Rydberg blockade on a 22-site patch of the maple-leaf lattice, at detuning Δ = 6

22 atoms sit on a triangular grid of spacing 1 (dots are empty):
   .   1   2   3   .
 4   5   6   7   .   .
   8   .   9  10  11
12  13  14  15  16  17
  18  19  20   .   .
 .   .  21  22   .   .
A radius of 1.9 blockades 73 pairs. No such pair may be doubly excited. In units of half the Rabi frequency, H = −Σ σˣᵢ − Δk on the allowed configurations, where k counts excited atoms and Δ = 6. Bound the lowest energy E₀.

Bounds, including those on Hψ/ψ, ⟨k⟩ and the cliques' levels, are rounded outwards (lower ones down, upper ones up). Widths come from the printed bounds.

Keeping the blockade only inside the cliques {1,4,5}, {2,3,6,7}, {8,12,13,18}, {9,14,15}, {10,11,16,17}, {19,20,21,22} enlarges the space, which can only lower the energy. Each clique is then a superatom whose drive grows as √size, with lowest level −(6 + √(36 + 4×4))/2 > −6.606 and −(6 + √(36 + 4×3))/2 > −6.465, so E₀ ≥ −4×6.606 − 2×6.465 = −39.354.

Off-diagonal elements are ≤ 0, so E₀ ≥ min Hψ/ψ for any ψ > 0 (Barta). The N(k) configurations with k excitations leave at most F(k) atoms free to be excited. Take ψ = 1.78ᵏ. Then Hψ/ψ (last column) is lowest for an excited set that leaves the most free:
k | N | such a set | its free atoms | F | −k/1.78 − 6k − 1.78F ≥
0 | 1 | {} | {1…22} | 22 | −39.16
1 | 22 | {17} | {1…9,12,13,14,15,18…22} | 18 | −38.61
2 | 158 | {1,3} | {8,9,11…22} | 14 | −38.05
3 | 458 | {1,3,17} | {8,9,12,13,14,15,18…22} | 11 | −39.27
4 | 537 | {1,3,8,17} | {9,15,19,20,21,22} | 6 | −36.93
5 | 226 | {1,3,8,9,11} | {19,21,22} | 3 | −38.15
6 | 29 | {1,3,8,9,11,19} | {} | 0 | −39.38
So this ψ gives E₀ ≥ −39.38. From above, ψ = 7.5ᵏ weights the rows by N×56.25ᵏ, mostly k = 5 (12.1%) and k = 6 (87.4%). The unrounded weights give ⟨k⟩ ≥ 5.868, so E₀ ≤ −(6 + 2/7.5)⟨k⟩ ≤ −36.77.

Now let ψ be any function of k. Barta gives E₀ ≥ −38.81 if every ratio r(k) = ψ(k+1)/ψ(k) has F(k)r(k) ≤ 38.81 − 6k − k/r(k−1). Rounding each down:
  r(0) = 38.81/22 → 1.764
  r(1) = (38.81 − 6 − 1/1.764)/18 → 1.791
  r(2) = (38.81 − 12 − 2/1.791)/14 → 1.835
  r(3) = (38.81 − 18 − 3/1.835)/11 → 1.743
  r(4) = (38.81 − 24 − 4/1.743)/6 → 2.085
  r(5) = (38.81 − 30 − 5/2.085)/3 → 2.137
and finally 38.81 − 36 − 6/2.137 ≈ 0.0023 ≥ 0. This is a tridiagonal eigenproblem with squared off-diagonals (k+1)F(k) = 22, 36, 42, 44, 30, 18. Rayleigh's upper bound replaces F(k) by its mean (k+1)N(k+1)/N(k), giving 22, 2²×158/22 ≈ 28.7, 3²×458/158 ≈ 26.1, 4²×537/458 ≈ 18.8, 5²×226/537 ≈ 10.5, 6²×29/226 ≈ 4.62.

Barta's and Rayleigh's bounds, each optimized separately, with parameters counted after symmetry and widths relative to the 1.5978 that driving provably gains below −36:
  ψ(k), from the two tridiagonal eigenvalues (6 parameters): [−38.8080, −36.7846], 127%
  a factor per excited atom (22 parameters, 0.2 s): [−39.0608, −37.5417], 95.1%
  × a function of k (27 parameters): [−38.5427, −37.5419], 63%
  × a factor per free atom (48 parameters, 0.7 s): [−37.7449, −37.5901], 9.7%
  eigenvector (all 1431 configurations): [−37.5979, −37.5978]

Eigenvectors also give E₀ ≥ −36.1615 at Δ = 5.75 and −39.0389 at 6.25. By concavity in Δ, the ground state's ⟨k⟩ lies between 4(37.5978 − 36.1615) = 5.7452 and 4(39.0389 − 37.5978) = 5.7644. So a measurement finds one of the 29 maximum independent sets with probability ≥ ⟨k⟩ − 5 ≥ 0.7452 (numerically 0.78).